Enclosing the natural occupation numbers of carbon disulfide

Carbon disulfide, CS₂, is linear, in the order S–C–S along z. It has S–C = 1.56 Å. Ĥ is the Coulomb Hamiltonian of 12 electrons (26 more are frozen) in 10 orbitals: 6σg² 5σu² 2πu⁴ 2πg⁴ of Hartree–Fock (RHF) in cc-pVDZ, and the 4 virtual combinations closest to the STO-3G space. Its rounded integrals define a finite-basis problem, not the continuum one. Energies are in mEh, with totals counted from E(RHF) = −832.926 Eh. The Fock levels are 6σg −678 (83% on S), 5σu −580 (77% on S), 2πu −524 (57% on S), 2πg −372 (100% on S), 3πu 152 (56% on C), 7σg 371 (62% on S) and 6σu 696 (57% on S). Percentages are uncertified weights of orbitals on sets of like atoms and, below, of vectors in excitations i → a of the RHF determinant (only the largest are listed).

ψ is the lowest of 1844 ¹Ag states (in D₂h), and n₁ ≥ … ≥ n₁₀ are the eigenvalues of its spin-summed one-electron density matrix. Given sharp floors L under its energy and β under the next level, bound them from the energies E and occupations of trial states φ: configuration interaction with at most a given number of unpaired electrons, the seniority. Bounds are rounded outwards. Widths are taken from the printed bounds; other table entries, intermediate steps and diagnostics use unrounded values.

As an exception, sums of occupations come from their rounded bounds. The margin (±) from Weyl's inequality is rounded up.

The second ¹Ag level (85% 2πu → 3πu), rounded down, is β = 245. A verified Cholesky factorization of Ĥ − β plus a rank-one term proves that only ψ lies below it (this step needs the whole matrix, and is not timed below). A converged Temple bound gives L ≈ −103.4182. By Eckart, the angle between φ and ψ has sin²θ ≤ (E − L)/(β − L). Half of any orbital's occupation is a probability, sin²α, and no measurement separates two states by more than their angle, so α moves by at most θ. By min–max this holds for each n_k.

Seniority 4 lies 1.5606 above L, so θ ≤ arcsin √(1.5606/348.418) ≈ 0.06698. Its n₇ = 0.0656 has α = 0.1822, so ψ's lies between 2 sin²(0.1822 − θ) and 2 sin²(0.1822 + θ), in [0.026, 0.122]. Its n₆ = 1.9670 has α = 1.4420, so ψ's lies between 2 sin²(1.4420 − θ) and 2 sin²(1.4420 + θ), in [1.924, 1.993]. Weyl's inequality with the trace distance gives only n₇ = 0.0656 ± 0.134, which does not even prove it positive. The last column divides by the uncertified true n₇ = 0.0676.
φ | dimension | ms to find φ | E − L | θ ≤ | true θ (uncertified) | n₆ of φ | of ψ | n₇ of φ | of ψ | width/n₇
RHF | 1 | <0.1 | 103 | 0.577 | 0.29 | 2 | [1.406, 2] | 0 | [0, 0.594] | 8.8
seniority 0 | 210 | 3 | 63.8 | 0.443 | 0.24 | 1.9791 | [1.463, 2] | 0.0355 | [0, 0.594] | 8.8
seniority 2 | 434 | 15 | 62.4 | 0.437 | 0.23 | 1.9789 | [1.472, 2] | 0.0396 | [0, 0.597] | 8.8
seniority 4 | 1214 | 250 | 1.56 | 0.0670 | 0.029 | 1.9670 | [1.924, 1.993] | 0.0656 | [0.026, 0.122] | 1.4
seniority 6 | 1774 | 720 | 0.406 | 0.0342 | 0.012 | 1.9658 | [1.945, 1.982] | 0.0671 | [0.044, 0.094] | 0.74

With seniority 6's θ ≤ 0.0342:
occupation | φ's natural orbital | in φ | α | in ψ
n₁ | 100% 6σg | 1.9864 | 1.4881 | [1.972, 1.996]
n₂ | 100% 5σu | 1.9783 | 1.4664 | [1.961, 1.991]
n₃, n₄ | 100% 2πu | 1.9677 | 1.4434 | [1.948, 1.983]
n₅, n₆ | 100% 2πg | 1.9658 | 1.4396 | [1.945, 1.982]
n₇, n₈ | 100% 3πu | 0.0671 | 0.1842 | [0.044, 0.094]
n₉ | 100% 7σg | 0.0212 | 0.1032 | [0.009, 0.038]
n₁₀ | 100% 6σu | 0.0129 | 0.0803 | [0.004, 0.027]

The weak occupations, from n₇ on, add up to [0.10, 0.26], while 12 less the others gives [0.08, 0.29]. Between 0.02 and 1.98, a common rule for choosing active orbitals, lie n₇ to n₈, and 8 others remain undecided. Lowering L by 0.1 would widen n₇ to [0.042, 0.098], by 1 to [0.029, 0.121] and by 10 to [0.0003, 0.2423].

Varying S–C, with new orbitals, seniority 6 gives:
S–C | E − L | β − L | θ ≤ | n₆ of φ | of ψ | n₇ of φ | of ψ
1.40 Å | 0.221 | 443 | 0.0224 | 1.9710 (2πg) | [1.959, 1.981] | 0.0524 (3πu) | [0.039, 0.068]
1.56 Å | 0.406 | 348 | 0.0342 | 1.9658 (2πg) | [1.945, 1.982] | 0.0671 (3πu) | [0.044, 0.094]
1.80 Å | 0.900 | 244 | 0.0608 | 1.9489 (2πu) | [1.903, 1.981] | 0.0943 (3πu) | [0.049, 0.153]
2.10 Å | 1.47 | 152 | 0.0986 | 1.8919 (5σu) | [1.786, 1.964] | 0.1335 (3πu) | [0.052, 0.249]
2.50 Å | 1.09 | 61 | 0.134 | 1.7149 (5σu) | [1.504, 1.875] | 0.2483 (7σg) | [0.100, 0.450]